Casimir bounds for Cu₉Mn as a polyhedron of 10 triangles and 3 quadrilaterals

Sites 1…7, 9, 10 are Cu²⁺ (s = 1/2); site 8 is Mn²⁺ (s = 5/2). H = Σ J Sᵢ·Sⱼ over 21 bonds (model values, cm⁻¹):
J = 40 on the path 1–2–…–7, 1–5, 1–10, 2–4, 2–5, 2–9, 3–9, 4–6, 4–7, 5–10, 7–9, 7–10, 9–10
J = 20 on 7–8, 8–9, 8–10
Bound E₀, the lowest of its 3072 energies, by splitting H into solvable pieces.

Bounds are rounded outwards (lower ones down, upper ones up). Gaps, the slack and its shares come from the printed numbers.

If H is a sum of pieces, E₀ is at least the sum of their lowest eigenvalues. S(A) sums the spins on the sites A, so S(A)² = Σ s(s+1) + 2Σ Sᵢ·Sⱼ. Two such spins of sizes a and b, coupled to c (written a ⊗ b → c), have S(A)·S(B) = [c(c+1) − a(a+1) − b(b+1)]/2. Images are under the 3 symmetries generated by (1 3 6)(2 4 5)(7 10 9).

Minimizing each bond, E₀ ≥ −18×40×(1/2)×(1/2 + 1) − 3×20×(1/2)×(5/2 + 1) = −645. That would need S₂·S(1,3,4,5,9) = −5×0.75 = −3.75, below its minimum −1.75.

A star is a site with some of its neighbours. A linear program shares the couplings among stars:
  20 S₂·S(1,3,4,5,9) ≥ −20×(1/2)×(5/2 + 1) = −35; likewise S₄·S(2,3,5,6,7) and S₅·S(1,2,4,6,10)
  20 S₇·S(4,6,8,9,10) ≥ −20×(1/2)×(9/2 + 1) = −55; likewise S₉·S(2,3,7,8,10) and S₁₀·S(1,5,7,8,9)
  20 S₁·S(2,5,10) ≥ −20×(1/2)×(3/2 + 1) = −25; likewise S₃·S(2,4,9) and S₆·S(4,5,7)
Pairs in several pieces get their full J: 2×20 = 40 on 1–2, 1–5, 1–10, 2–4, 2–9, 7–9 (and pairs equivalent by symmetry). So E₀ ≥ −3×35 − 3×55 − 3×25 = −345. No weights do better: ⟨Sᵢ·Sⱼ⟩ = −0.5 on 1–2, 1–10, 2–9, 3–4, 3–9, 4–7, 5–6, 5–10, 6–7; −0.25 on 1–5, 2–3, 2–4, 2–5, 4–5, 4–6, 7–9, 7–10, 9–10; −1.25 on 7–8, 8–9, 8–10 obeys all such inequalities at this energy. But it makes S(1,5,10)² = 2.25 + 2×(−0.25 − 2×0.5) = −0.25, below its minimum 0.75.

Adding triangles and tetrahedra:
  (40/3) S₂·S(1,4,5,9) ≥ −(40/3)×(1/2)×(2 + 1) = −20; likewise S₄·S(2,3,5,7) and S₅·S(2,4,6,10)
  10 S(7,8,9,10)² ≥ 10×1×2 = 20
  (40/3) S₁·S(2,10) ≥ −(40/3)×(1/2)×(1 + 1) = −40/3; likewise S₃·S(4,9) and S₆·S(5,7)
  (20/3) S(1,2,5)² ≥ (20/3)×(1/2)×(3/2) = 5; likewise S(2,3,4)² and S(4,5,6)²
  (40/3) S(1,5,10)² ≥ (40/3)×(1/2)×(3/2) = 10; likewise S(2,3,9)² and S(4,6,7)²
  10 S(7,9,10)² ≥ 10×(1/2)×(3/2) = 15/2
Pairs in several pieces get their full J: 3×40/3 = 40 on 1–2, 2–4; 80/3 + 40/3 = 40 on 1–5, 1–10, 2–9; 2×20 = 40 on 7–9 (and pairs equivalent by symmetry). Subtract the squares' s(s+1) terms, 240×(3/4) + 10×(35/4) = 535/2. So E₀ ≥ −3×20 + 20 − 3×40/3 + 3×5 + 3×10 + 15/2 − 535/2 = −295. Bicliques such as S(2,10)·S(1,5,9) gain nothing.

S(A)², S(B)² and S(A)·S(B) commute, so mixed pieces are solvable too, bonded or not:
  12 S₂·S(1,3,4,5,9) + 2 S(1,3,4,5,9)² is least at 1/2 ⊗ 3/2 → 1: 12×(−1.25) + 2×3.75 = −7.5 [3 images]
  12 S(1,5)·S(2,6,10) + 4 S(1,5)² + 6 S(2,6,10)² is least at 1 ⊗ 3/2 → 1/2: 12×(−2.5) + 4×2 + 6×3.75 = 0.5 [3 images]
  20 S₈·S(7,9,10) + 20 S(7,9,10)² is least at 5/2 ⊗ 3/2 → 1: 20×(−5.25) + 20×3.75 = −30
  −16 S₁·S(3,9) + 4 S(3,9)² is least at 1/2 ⊗ 1 → 3/2: −16×0.5 + 4×2 = 0 [3 images]
  8 S(1,5,10)² ≥ 8×(1/2)×(3/2) = 6; likewise S(2,3,9)² and S(4,6,7)²
  −20 S₁·S₄ ≥ −20×(1/2)×(1/2) = −5; likewise S₂·S₆ and S₃·S₅
  −4 S₂·S₇ ≥ −4×(1/2)×(1/2) = −1; likewise S₄·S₁₀ and S₅·S₉
  −16 S₂·S₁₀ ≥ −16×(1/2)×(1/2) = −4; likewise S₄·S₉ and S₅·S₇
Pairs in several pieces get their full J: 3×12 + 4 = 40 on 1–2, 2–4; 12 + 4 − 16 = 0 on 1–3, 1–9, 2–10; 12 + 2×4 − 20 = 0 on 1–4; 16 + 12 + 8 + 4 = 40 on 1–5, 1–10; 4 − 4 = 0 on 2–7; 16 + 2×12 = 40 on 2–9 (and pairs equivalent by symmetry). Subtract the squares' s(s+1) terms, 264×0.75 = 198. So E₀ ≥ −3×7.5 + 3×0.5 − 30 + 3×6 − 3×5 − 3×1 − 3×4 − 198 = −261.

Any state's mean energy bounds E₀ from above. A collinear state with 2, 3, 5, 7, 8 down frustrates 1–10, 2–3, 2–5, 4–6, 7–8, 9–10 and gives −2×25 − 13×10 + 5×10 + 25 = −105. In a coupled state Sᵢ acts as gᵢS(A) (projection theorem), with g = 1 at first. Joining A to B adds the energy K times the product S(A)·S(B), where K = Σ J gᵢgⱼ over the bonds between them:
  Align S(2,10) to 1: g = 1/2.
  Align S(4,9) to 1: g = 1/2.
  S₁ with S(2,10), 1/2 ⊗ 1 → 1/2: product (0.75 − 0.75 − 2)/2 = −1, K = 2×40×(1/2) = 40, energy −40; g scales by (0.75 − 1)/0.75 = −1/3 and 4/3.
  S₃ with S(4,9), 1/2 ⊗ 1 → 1/2: product (0.75 − 0.75 − 2)/2 = −1, K = 2×40×(1/2) = 40, energy −40; g scales by (0.75 − 1)/0.75 = −1/3 and 4/3.
  S(3,4,9) with S₅, 1/2 ⊗ 1/2 → 1: product (2 − 0.75 − 0.75)/2 = 0.25, K = 40×(2/3) = 80/3, energy 20/3; g scales by 1/2 and 1/2.
  S(1,2,10) with S(3,4,5,9), 1/2 ⊗ 1 → 1/2: product (0.75 − 0.75 − 2)/2 = −1, K = 40×(−1/3)×(1/2) + 40×(−1/6)×(2/3) + 3×40×(1/3)×(2/3) + 2×40×(1/2)×(2/3) = 380/9, energy −380/9; g scales by (0.75 − 1)/0.75 = −1/3 and 4/3.
  S(1…5,9,10) with S₆, 1/2 ⊗ 1/2 → 0: product (0 − 0.75 − 0.75)/2 = −0.75, K = 40×(4/9) + 40×(2/3) = 400/9, energy −100/3.
  S₇ with S₈, 1/2 ⊗ 5/2 → 2: product (6 − 0.75 − 8.75)/2 = −1.75, K = 20, energy −35.
So E₀ ≤ −2×40 + 20/3 − 380/9 − 100/3 − 35 = −1655/9, with S = 2 carried by S(7,8).

method | certified E₀ | relative gap to −202.91
21 bonds | ≥ −645.00 | 218%
+ 172 stars | ≥ −345.00 | 70%
+ 12 triangles and tetrahedra | ≥ −295.00 | 45%
+ 18 bicliques | ≥ −295.00 | 45%
22 pieces as above | ≥ −261.00 | 29%
best mixed pieces found (0.3 s) | ≥ −232.83 | 15%
SDP, ⟨O†O⟩ ≥ 0 for O linear in the spins (15 moments, <0.1 s) | ≥ −330.68 | 63%
SDP, O quadratic (237 moments, 0.1 s) | ≥ −212.24 | 4.6%
collinear | ≤ −105.00 | 48%
coupled | ≤ −183.88 | 9.4%
diagonalization (blocks ≤ 126, <0.1 s) | −202.92 to −202.91 | 0

Uncertified ⟨Sᵢ·Sⱼ⟩, averaged over images, in one of the degenerate ground states (coupled state in brackets): −0.46 (−0.50) on 1–2, 0.004 (−0.02) on 1–5, −0.36 (−0.33) on 1–10, −0.17 (−0.13) on 2–4, −0.21 (−0.19) on 2–9, −0.91 (−0.58) on 7–8, −0.04 (−0.07) on 7–9. The last split's slack, −202.91 + 261 = 58.09, divides among its pieces by how far their means in that state (from unrounded correlations) exceed their minima:
piece | mean | minimum | share with images
20 S₈·S(7,9,10) + 20 S(7,9,10)² | −14 | −30 | 28%
12 S(1,5)·S(2,6,10) + 4 S(1,5)² + 6 S(2,6,10)² | 3.74 | 0.5 | 17%
−20 S₁·S₄ | −1.9 | −5 | 16%
8 S(1,5,10)² | 8.9 | 6 | 15%
−16 S₁·S(3,9) + 4 S(3,9)² | 1.8 | 0 | 9%
−16 S₂·S₁₀ | −2.76 | −4 | 6%
−4 S₂·S₇ | −0.03 | −1 | 5%
12 S₂·S(1,3,4,5,9) + 2 S(1,3,4,5,9)² | −6.74 | −7.5 | 4%

Diagonalization finds S = 2 for the ground state. It puts other total spins, led by 1, above −189.80, so at least 13.11 cm⁻¹ higher.